A ring of 23 squares around 1/2 of a flux quantum

· · A B · · ·
C D E F · · ·
G ○ ○ H I J K
L M ○ ○ ○ N O
P Q R S T U V
W · · · · · ·

A flux f = 1/2 threads the hole ○, and the lettered unit squares are field-free, with Neumann walls. Bound the lowest eigenvalue λ₁ of the continuum magnetic Laplacian.

Bounds, including those on the difference between two levels, are rounded outwards (lower ones down, upper ones up). Gaps and that difference come from the printed bounds.

For an upper bound, let ψ have constant modulus, and let its phase change only across the strips from the hole to the outside: D, G, I, R, S and T of length 1; AE, LM, MQ and NO of length 2; BFH of length 3; HIJK of length 4. They cross at right angles in H, I and M, and add like resistors, to Σ1/length = 103/12, so λ₁ ≤ π²/(23×103/12) ≤ 0.0500.

From below, split ψ into its means on the squares and a remainder, which costs at least π². That gives 1/λ₁ ≤ 1/a + 1/π², where a is the lowest level of the squares' graph Laplacian, with the phase π on QR. Less 0.0284, that matrix has these Gaussian pivots:

square | neighbours | diagonal | pivot
A | B E | 1.9716 | 1.972
B | A F | 1.9716 | 1.464
C | D G | 1.9716 | 1.972
D | C E | 1.9716 | 1.464
E | A D F | 2.9716 | 1.606
F | B E H | 2.9716 | 1.160
G | C L | 1.9716 | 1.141
H | F I | 1.9716 | 1.055
I | H J | 1.9716 | 1.023
J | I K N | 2.9716 | 1.994
K | J O | 1.9716 | 1.470
L | G M P | 2.9716 | 1.980
M | L Q | 1.9716 | 1.466
N | J O U | 2.9716 | 2.287
O | K N V | 2.9716 | 1.494
P | L Q W | 2.9716 | 2.282
Q | M P R | 2.9716 | 1.488
R | Q S | 1.9716 | 1.300
S | R T | 1.9716 | 1.202
T | S U | 1.9716 | 1.140
U | N T V | 2.9716 | 1.477
V | O U | 1.9716 | 0.0073
W | P | 0.9716 | 0.0048

All 23 are positive, so a > 0.0284 and λ₁ ≥ 0.0283. On Crouzeix–Raviart triangles of diameter h:

h | edges | Liu's bound | linear Ritz | gap/Ritz | time
1 | 157 | 0.0312 | 0.0372 | 16% | 20 ms
1/2 | 590 | 0.0327 | 0.0352 | 7.1% | 40 ms
1/4 | 2284 | 0.03340 | 0.03435 | 2.8% | 70 ms
1/8 | 8984 | 0.03367 | 0.03405 | 1.1% | 0.4 s

Given Liu's bound on a higher level, Lehmann–Goerisch with quartic elements encloses two.

f | graph bound | given | λ₁ | λ₂ | strips' bound
1/16 | 0.000474 | λ₃ ≥ 0.155 | 0.0005722 to 0.0005723 | 0.1121 to 0.1122 | 3π²/37904 ≤ 0.000782
1/8 | 0.00189 | λ₃ ≥ 0.166 | 0.002286 to 0.002287 | 0.1016 to 0.1017 | 3π²/9476 ≤ 0.00313
1/4 | 0.00756 | λ₃ ≥ 0.189 | 0.009105 to 0.009106 | 0.07779 to 0.07780 | 3π²/2369 ≤ 0.0125
3/8 | 0.0168 | λ₃ ≥ 0.207 | 0.02031 to 0.02032 | 0.05536 to 0.05537 | 27π²/9476 ≤ 0.0282
7/16 | 0.0227 | λ₃ ≥ 0.213 | 0.02742 to 0.02743 | 0.04537 to 0.04538 | 147π²/37904 ≤ 0.0383
1/2 | 0.0283 | λ₃ ≥ 0.214 | 0.03385 to 0.03386 | 0.03797 to 0.03798 | 12π²/2369 ≤ 0.0500

At f = 1/2 they avoid crossing by 0.00411 to 0.00413, and the lower quartic state has these probabilities, in percent and uncertified:

   ·    ·  6.2  6.7    ·    ·    ·
 2.1  3.7  5.7  6.9    ·    ·    ·
 0.9    ○    ○  7.5  7.9  8.0  8.2
 0.2 <0.1    ○    ○    ○  7.4  7.8
<0.1 <0.1  0.6  2.1  4.3  6.4  7.4
<0.1    ·    ·    ·    ·    ·    ·